Closed-walk bounds for the Γ-matrix Kitaev model on the square-octagon lattice with centred squares, K = (3, 2, 1)

Spins 3/2, each with five anticommuting Hermitian matrices Γ that square to 1, sit on the infinite square-octagon lattice with centred squares. Its 2D cell has five sites (A1 to A4, B), and A3(0,−1) is A3 shifted by (0,−1) cells. Each cell's ten bonds form three symmetry classes:
class 1, K₁ = 3: A1–A2, A1–A4, A2–A3, A3–A4 (making squares)
class 2, K₂ = 2: A1–A3(0,−1), A2–A4(1,0) (making dimers)
class 3, K₃ = 1: A1–B, A2–B, A3–B, A4–B (spokes, making four-arm stars)
A site uses a different Γ for each of its bonds in H = Σ K ΓᵢΓⱼ. Bound the ground-state energy per site, e, without assuming a flux sector.

Bounds are rounded outwards (lower ones down, upper ones up), and any percentage after “over” down. Gaps come from the printed bounds.

Kitaev's mapping turns H into free Majorana fermions with conserved bond signs uᵢⱼ = −uⱼᵢ = ±1. For the best signs, e = −⟨|ε|⟩/2, averaged over the eigenvalues ε of Mᵢⱼ = iKuᵢⱼ. Row sums show |ε| ≤ 9. The moments μₙ = ⟨εⁿ⟩ count closed walks, and odd loops cancel against their reverses. Let w₁, w₂ be the mean product of iu around these loops, from −1 (π flux) to 1:
w₁: A1–A2–A3–A4, one square a cell
w₂: A1–A2–A3–B, four squares a cell
With ΣK² = 23 at A1 and 4 at B,
  μ₂ = 96/5
  μ₄ = 3544/5 + (648/5)w₁ + (288/5)w₂
  μ₆ = 30480 + (54432/5)w₁ + (22464/5)w₂
  μ₈ = 7110368/5 + (3600288/5)w₁ + (1518336/5)w₂ + (31104/5)v
where −1 ≤ v ≤ 1 averages the three further loops a cell that 8 steps can trace.

Cauchy–Schwarz gives e ≥ −√μ₂/2 ≥ −2.1909. An even polynomial that touches t = |ε| from above at 5/2 and 11/2 uses more:
  940775 + 242124t² − 5552t⁴ + 64t⁶ − 901120t = (2t − 5)²(2t − 11)²(311 + 64t + 4t²) ≥ 0.
Averaging gives 901120⟨|ε|⟩ ≤ 18025091/5 − (114048/5)w₁ − 32256w₂, which is at most 18300419/5, at w₁ = −1 and w₂ = −1. So e ≥ −18300419/9011200 > −2.0309.

For a trial sector, take u = 1 along each bond as listed, but −1 on A2–B, A4–B, A1(0,1)–A4(0,1) and A2(0,1)–A3(0,1), repeated by (1,1) and (1,−1). Then w₁ = −1 and w₂ = 0, and this sector has μ₄ = 2896/5 and μ₆ = 97968/5. Hölder's inequality gives e ≤ −√(μ₂³/μ₄)/2 ≤ −1.7478, and polynomials under |ε| of degree 8, 12 and 60 give −1.8754, −1.8880 and −1.9073. An uncertified band sum is −1.9095.

Any even polynomial above |ε| on [0, 9] bounds e from below once every loop is given its worst flux. A linear program picks one of each degree, and Sturm's theorem checks it. The last two columns describe the uncertified optimum, and like the gap they use the loop relations.
degree | loop types | e ≥ | with loop relations | relative gap to −1.9073 | touches at t | w₁, w₂
2 | 0 | −2.1909 | −2.1909 | 15% | 4.4 | –
4 | 2 | −2.1394 | −2.1184 | 11% | 4.0, 9.0 | −1, 0
6 | 2 | −2.0279 | −2.0067 | 5.2% | 2.4, 5.9 | −1, 0
8 | 4 | −2.0251 | −1.9985 | 4.8% | 2.2, 5.8, 9.0 | −1, 0
10 | 15 | −2.0176 | −1.9700 | 3.3% | 1.7, 4.7, 6.3 | −0.92, −0.04
12 | 40 | −2.0132 | −1.9613 | 2.8% | 1.4, 4.3, 6.2, 9.0 | −0.96, −0.02
14 | 142 | −2.0132 | −1.9484 | 2.2% | 1.1, 4.0, 5.9, 7.0 | −0.95, −0.02
Loops of types 1 and 2 merge into one of type 2, whose sign is their product. That relation requires −w₁ − 2w₂ ≤ 1. Without the relations, the optimum at degree 4 has w₁ = −1 and w₂ = −1, which makes the left side 3.

The best lower bound is the table's entry for degree 14 with loop relations, from a separate polynomial that isn't printed. So −1.9484 ≤ e ≤ −1.9073. At degree 14 with the loop relations, w₁ ≥ −0.1 would force e ≥ −1.9069, so over 55% of those squares have π flux; and w₂ ≥ 0.19 would force e ≥ −1.9051, so over 40% of those squares have π flux; and w₂ ≤ −0.45 would force e ≥ −1.9069, so over 27% of those squares have zero flux. The 0.0411 between the bounds is too wide for this energy argument to fix the sign of w₂.